Ising model on the hcp lattice, with J₁, J₁′ and J₄′

The infinite hcp lattice consists of the integer points (x, y, z) with x − y ≡ 0 mod 3 for even z and x − y ≡ 1 mod 3 for odd z, with metric R² = x² + xy + y² + 2z². Each site has a spin σ = ±1, and H = Σ J σᵢσⱼ, counting each pair once, with couplings labelled by symmetry class.

class | R² | example | pairs per site
1 | 3 | (0,0,0) to (1,1,0), Δz = 0 | 3
1′ | 3 | (0,0,0) to (1,0,1), Δz = ±1 | 3
4′ | 9 | (0,0,0) to (3,0,0), Δz = 0 | 3

Bound the ground-state energy per site, E₀, for (J₁, J₁′, J₄′) = (−5, −1, 4), (−5, 4, 4), (2, 1, 1), (1, −1, 1), (4, −4, −1), (2, 1, −1), (2, −1, −2) and (10, 4, −1).

With spatial averages C = ⟨σᵢσⱼ⟩, the energy per site is E = 3J₁C₁ + 3J₁′C₁′ + 3J₄′C₄′. An inequality that holds in every state of a small cluster can be averaged over all the cluster's symmetry images. That makes it a linear constraint on these moments in any configuration, periodic or not. Below, a, b, c, … are the values on a cluster's sites, in order, and brackets give the classes of their pairs. Each step adds a constraint that the last optimum violates, and minimizes E again. The steps were picked from a wider search, with the final certificate known.

For (−5, −1, 4), E = −15C₁ − 3C₁′ + 12C₄′. Term by term, E ≥ −30 at the moments (C₁, C₁′, C₄′) = (1, 1, −1).
On the triangle a (0,0,0), b (3,0,0), c (1,1,0) [ac, bc in class 1; ab in 4′], ⟨(a+b−c)²⟩ = 3 − 4C₁ + 2C₄′ ≥ 1, as the sum is odd, so L₁ = 1 − 2C₁ + C₄′ ≥ 0. It was −2 at the last optimum; now linear programming gives E ≥ −15 at (0, 1, −1).
On the equilateral triangle a (0,0,0), b (3,0,0), c (0,3,0) [all pairs in class 4′], (a+b+c)² ≥ 1 gives L₂ = 1 + 3C₄′ ≥ 0. It was −2; now E ≥ −12 at (1/3, 1, −1/3).
On (0,0,0), (1,1,0), (1,0,1) [ab in 1; ac, bc in 1′], (a+b−c)² ≥ 1 gives L₃ = 1 + C₁ − 2C₁′ ≥ 0. It was −2/3; now E ≥ −11 at (1/3, 2/3, −1/3).
The certificate is E + 11 = (33/4)L₁ + (5/4)L₂ + (3/2)L₃, in which no term is negative. From above, a search of periodic cells suggests σ = −1 only where x − y ≡ 0, 1, 3, 4 mod 12 (8-site cell). Per cell 8 of 24, 4 of 24 and 16 of 24 pairs are antiparallel, which matches the optimum, so E₀ = −11.
Relative to the ordering energy (a uniformly random configuration’s energy minus this one’s), 11, the gap went 173%, 36%, 9.1%, 0, and dropping one constraint reopens it to 100% (L₁), 23% (L₂) or 9.1% (L₃). For general couplings the multipliers are (−6J₁ − 3J₁′)/4 on L₁, (2J₁ + J₁′ + 4J₄′)/4 on L₂ and −3J₁′/2 on L₃. Varying J₄′ alone, the proof holds for J₄′ ≥ 11/4. Below 11/4 the structure is beaten by σ = +1 everywhere, with moments (1, 1, 1).

For (−5, 4, 4), E = −15C₁ + 12C₁′ + 12C₄′. With L₁ to L₃, E ≥ −21 at (1/3, −1, −1/3).
On the sites of L₃, (a+b+c)² ≥ 1 gives L₄ = 1 + C₁ + 2C₁′ ≥ 0. It was −2/3; now E ≥ −17 at (1/3, −2/3, −1/3).
The certificate is E + 17 = (21/2)L₁ + (1/2)L₂ + 6L₄. Take σ = −1 only where x − y ≡ 0, 3, 7, 10 mod 12 (8-site cell). Per cell 8 of 24, 20 of 24 and 16 of 24 pairs are antiparallel, which matches the optimum, so E₀ = −17.
Relative to the ordering energy, 17, the gap went 24%, 0, and dropping one constraint reopens it to 82% (L₁), 5.9% (L₂) or 24% (L₄). As C₁ = 1/3 − (1/2)L₁ + (1/6)L₂, any configuration within ε of E₀ has 1/3 − (1/21)ε ≤ C₁ ≤ 1/3 + (1/3)ε.

For (2, 1, 1), E = 6C₁ + 3C₁′ + 3C₄′. With L₁ to L₄, E ≥ −7 at (−1, 0, −1/3).
On (0,0,0), (1,1,0), (−1,2,0) [all pairs in class 1], (a+b+c)² ≥ 1 gives L₅ = 1 + 3C₁ ≥ 0. It was −2; now E ≥ −4 at (−1/3, −1/3, −1/3).
The certificate is E + 4 = L₂ + (3/2)L₄ + (3/2)L₅. Take σ = −1 only where x + y ≡ 0 mod 2 (4-site cell, B19 order). Per cell 8 of 12, 8 of 12 and 8 of 12 pairs are antiparallel, which matches the optimum, so E₀ = −4.
Relative to the ordering energy, 4, the gap went 75%, 0, and dropping one constraint reopens it to 50% (L₂), 50% (L₄) or 75% (L₅). The simpler choice of σ = −1 only where z ≡ 0 mod 2 (2-site cell) has moments (1, −1, 1), so the certificate's nonzero terms are L₂ = 4 and L₅ = 4, and it lies 4 + (3/2)·4 = 10 above the lower bound.

For (1, −1, 1), E = 3C₁ − 3C₁′ + 3C₄′. With L₁ to L₅, E ≥ −3 at (−1/3, 1/3, −1/3).
The certificate is E + 3 = L₂ + (3/2)L₃ + (1/2)L₅. Take σ = −1 only where x + y + z ≡ 0 mod 2 (4-site cell). Per cell 8 of 12, 4 of 12 and 8 of 12 pairs are antiparallel, which matches the optimum, so E₀ = −3.
Relative to the ordering energy, 3, dropping one constraint reopens the gap to 67% (L₂), 67% (L₃) or 33% (L₅). For general couplings the multipliers are J₄′ on L₂, −3J₁′/2 on L₃ and (2J₁ + J₁′)/2 on L₅. Varying J₄′ alone, the proof holds for J₄′ ≥ 0. Below 0 the structure is beaten by σ = −1 only where y ≡ 0, 1 mod 4 (8-site cell), with moments (−1/3, 1/3, 1/3).

For (4, −4, −1), E = 12C₁ − 12C₁′ − 3C₄′. With L₁ to L₅, E ≥ −11 at (−1/3, 1/3, 1).
On a (2,−1,0), b (0,0,0), c (3,0,0), d (1,1,0), e (1,0,1), f (0,2,1) [ab, ac, ad, bd, cd, ef in 1; ae, be, de, df in 1′; bf, ce in a further class 2, with R² = 6; af, cf in a further class 4, with R² = 9; bc in 4′], ⟨(a+2b−c+d−2e−f)²⟩ = 12 + 10C₁ − 18C₁′ − 4C₄′, so L₆ = 6 + 5C₁ − 9C₁′ − 2C₄′ ≥ 0. It was −2/3; now E ≥ −91/9 at (−1/3, 7/27, 1).
On a (0,0,0), b (1,1,0), c (−1,2,0), d (0,3,0), e (1,0,1), f (0,2,1), add these lines, whose means follow the arrows:
  ab + ac + bc + ef → 4C₁
  −(ae + be + bf + cf) − 2df → −6C₁′
  −2ad → −2C₄′
  af − ce → 0, in class 2
Over 2⁶ states the least sum is −4, so L₇ = 2 + 2C₁ − 3C₁′ − C₄′ ≥ 0. It was −4/9; now E ≥ −9 at (−1/3, 1/3, 1/3).
The certificate is E + 9 = (3/2)L₃ + (3/2)L₅ + 3L₇. Take σ = −1 only where y ≡ 0, 1 mod 4 (8-site cell). Per cell 16 of 24, 8 of 24 and 8 of 24 pairs are antiparallel, which matches the optimum, so E₀ = −9.
Relative to the ordering energy, 9, the gap went 22%, 12%, 0, and dropping one constraint reopens it to 7.4% (L₃), 33% (L₅) or 12% (L₇). The simpler choice of σ = −1 only where x ≡ 0 mod 3 (6-site cell) has moments (−1/3, 1/9, 1), so the certificate's nonzero term is L₃ = 4/9, and it lies (3/2)·(4/9) = 2/3 above the lower bound.

For (2, 1, −1), E = 6C₁ + 3C₁′ − 3C₄′. With L₁ to L₇, E ≥ −6 at (−1/3, −1/3, 1).
On the sites of L₆, ⟨(a+2b−c+d+2e+f)²⟩ = 12 + 10C₁ + 18C₁′ − 4C₄′, so L₈ = 6 + 5C₁ + 9C₁′ − 2C₄′ ≥ 0. It was −2/3; now E ≥ −52/9 at (−1/3, −7/27, 1).
On the sites of L₇, add:
  ab + ac + bc + ef → 4C₁
  2df + ae + be + bf + cf → 6C₁′
  −2ad → −2C₄′
  ce − af → 0, in class 2
Over 2⁶ states the least sum is −4, so L₉ = 2 + 2C₁ + 3C₁′ − C₄′ ≥ 0. It was −4/9; now E ≥ −16/3 at (−1/3, −1/9, 1).
The certificate is E + 16/3 = (4/3)L₅ + L₉ + 2(1 − C₄′). Take σ = −1 only where 2x + 3z ≡ 0, 1, 4 mod 6 (6-site cell). Per cell 12 of 18, 10 of 18 and 0 of 18 pairs are antiparallel, which matches the optimum, so E₀ = −16/3.
Relative to the ordering energy, 16/3, the gap went 13%, 8.3%, 0, and dropping one constraint reopens it to 13% (L₅) or 8.3% (L₉). As C₁′ = −1/9 − (2/9)L₅ + (1/3)L₉ − (1/3)(1 − C₄′), any configuration within ε of E₀ has −1/9 − (1/6)ε ≤ C₁′ ≤ −1/9 + (1/3)ε.

For (2, −1, −2), E = 6C₁ − 3C₁′ − 6C₄′. With L₁ to L₉, E ≥ −25/3 at (−1/3, 1/9, 1).
The certificate is E + 25/3 = (4/3)L₅ + L₇ + 5(1 − C₄′). Take σ = −1 only where x ≡ 0 mod 3 (6-site cell). Per cell 12 of 18, 8 of 18 and 0 of 18 pairs are antiparallel, which matches the optimum, so E₀ = −25/3.
Relative to the ordering energy, 25/3, dropping one constraint reopens the gap to 8.0% (L₅) or 5.3% (L₇). For general couplings the multipliers are (3J₁ + 2J₁′)/3 on L₅, −J₁′ on L₇ and J₁′ − 3J₄′ on (1 − C₄′). Varying J₄′ alone, the proof holds for J₄′ ≤ −1/3. Above −1/3 the structure is beaten by σ = −1 only where y ≡ 0, 1 mod 4 (8-site cell), with moments (−1/3, 1/3, 1/3).

For (10, 4, −1), E = 30C₁ + 12C₁′ − 3C₄′. With L₁ to L₉, E ≥ −15 at (−1/3, −1/3, 1/3).
The certificate is E + 15 = (3/2)L₄ + (15/2)L₅ + 3L₉. Take σ = −1 only where y + 2z ≡ 0, 1 mod 4 (8-site cell). Per cell 16 of 24, 16 of 24 and 8 of 24 pairs are antiparallel, which matches the optimum, so E₀ = −15.
Relative to the ordering energy, 15, dropping one constraint reopens the gap to 4.4% (L₄), 100% (L₅) or 7.4% (L₉). The simpler choice of σ = −1 only where 2x + 3z ≡ 0, 1, 4 mod 6 (6-site cell) has moments (−1/3, −1/9, 1), so the certificate's nonzero term is L₄ = 4/9, and it lies (3/2)·(4/9) = 2/3 above the lower bound.

The searches whose results were kept took 0.9 s.